Quantum Max Cut on a graph with 7 vertices and 12 edges

On 7 qubits, hᵢⱼ = (1 − SWAPᵢⱼ)/2 projects on a singlet. Bound the top eigenvalue λ of Σ hᵢⱼ over the 12 edges 1–2, 1–5, 2–3, 2–4, 3–4, 3–5, 3–7, 4–5, 4–7, 5–6, 5–7, 6–7.

Bounds are rounded outwards (lower ones down, upper ones up). Percentages come from the printed bounds, and the share of λ that the matching achieves is rounded down.

Any state's score bounds λ from below. A maximum cut, {1,3,4,6} | {2,5,7}, misses 3–4, 5–7, and scores 10/2 as a product state. Singlets on the matching 2–4, 3–7, 5–6 leave 1/4 on the other edges, and score 3 + 9/4 = 5.25.

From above, a star of d edges has Σh ≤ (d+1)/2, so the positive parts of 2⟨h⟩ − 1 form a fractional matching. Its dual, yᵢ + yⱼ ≥ 1 with y = 1/2 on every vertex, gives λ ≤ (12 + 3.5)/2 = 7.75.

Squares of Hermitian operators are nonnegative, and expand by h² = h and {hᵢⱼ, hᵢₖ} = (hᵢⱼ + hᵢₖ − hⱼₖ)/2.
  (8 − 6h₁₂ − 5h₁₅)² = 64 − 45h₁₂ − 40h₁₅ − 15h₂₅, weight 2
  (2 − (h₁₂ + h₂₃ + h₂₄))² = 4 − 2(h₁₂ + h₂₃ + h₂₄) − 0.5(h₁₃ + h₁₄ + h₃₄), weight 75
  (5 − 2(h₁₅ + h₃₅ + h₄₅ + h₅₆))² = 25 − 10(h₁₅ + h₃₅ + h₄₅ + h₅₆) − 2(h₁₃ + h₁₄ + h₁₆ + h₃₄ + h₃₆ + h₄₆), weight 16
  (2 − (h₃₇ + h₄₇ + h₅₇ + h₆₇))² = 4 − 1.5(h₃₇ + h₄₇ + h₅₇ + h₆₇) − 0.5(h₃₄ + h₃₅ + h₃₆ + h₄₅ + h₄₆ + h₅₆), weight 160
  (3 − 2(h₂₃ + h₂₄ + h₃₄))² = 9 − 6(h₂₃ + h₂₄ + h₃₄), weight 15
The weighted sum is ≥ 0, with constant 2×64 + 75×4 + 16×25 + 160×4 + 15×9 = 1603. Dropping non-edges, each coefficient of −h should reach 240:
  1–2: 2×45 + 75×2 = 240
  1–5: 2×40 + 16×10 = 240
  2–3, 2–4: 75×2 + 15×6 = 240
  3–4: 75×0.5 + 16×2 + 160×0.5 + 15×6 = 239.5, short by 0.5
  3–5, 4–5: 16×10 + 160×0.5 = 240
  3–7, 4–7: 160×1.5 = 240
  5–6: 16×10 + 160×0.5 = 240
  5–7: 160×1.5 = 240
  6–7: 160×1.5 = 240
Since h ≤ 1, λ ≤ (1603 + 0.5)/240 < 6.6813.

Diagonalization certifies 6.43506 ≤ λ ≤ 6.43507. Measured from the lower end, the stars are 20% off and these squares 3.8%. At level k of a hierarchy, a semidefinite program finds the best sum of squares of degree-k polynomials in Paulis or swaps:
  Pauli level 1 (16 moments): λ ≤ 9.0001, 40% off
  swap level 1 (81 moments): λ ≤ 6.4478, 0.20% off
  Pauli level 2 (81 moments): λ ≤ 6.4373, 0.035% off
  swap level 2 (141 moments, 0.6 s): λ ≤ 6.43507, <0.001% off

Uncertified ⟨h⟩ at swap level 1 (in brackets, the top eigenstate), for one edge of each symmetry class: 0.68 (0.68) on 1–2, 0.67 (0.66) on 1–5, 0.64 (0.64) on 2–3, 0.02 (0.00) on 3–4, 0.59 (0.60) on 3–5, 0.64 (0.64) on 3–7, 0.59 (0.60) on 5–6, 0.03 (0.03) on 5–7, 0.71 (0.71) on 6–7. The relaxation puts 7.514 on the 21 pairs within {1…7}, where a total spin ≥ 1/2 allows (7 − 1)(7 + 3)/8 = 7.5. That constraint alone gives 6.4458, closing 16% of the gap.

Total spin 7/2 scores 0. For each lower total spin S, the top eigenvalue, and its bound from swap level 1 with ⟨hS²⟩ = S(S+1)⟨h⟩ imposed:
  S = 5/2, irrep [6,1], dimension 7 − 1 = 6: 3.168; bound 3.169
  S = 3/2, irrep [5,2], dimension 21 − 7 = 14: 5.210; bound 5.241
  S = 1/2, irrep [4,3], dimension 35 − 21 = 14: 6.435; bound 6.445
Only S = 1/2 has a bound reaching λ.

By the printed squares alone, the matching achieves 5.25/6.6813 ≥ 78.5% of λ.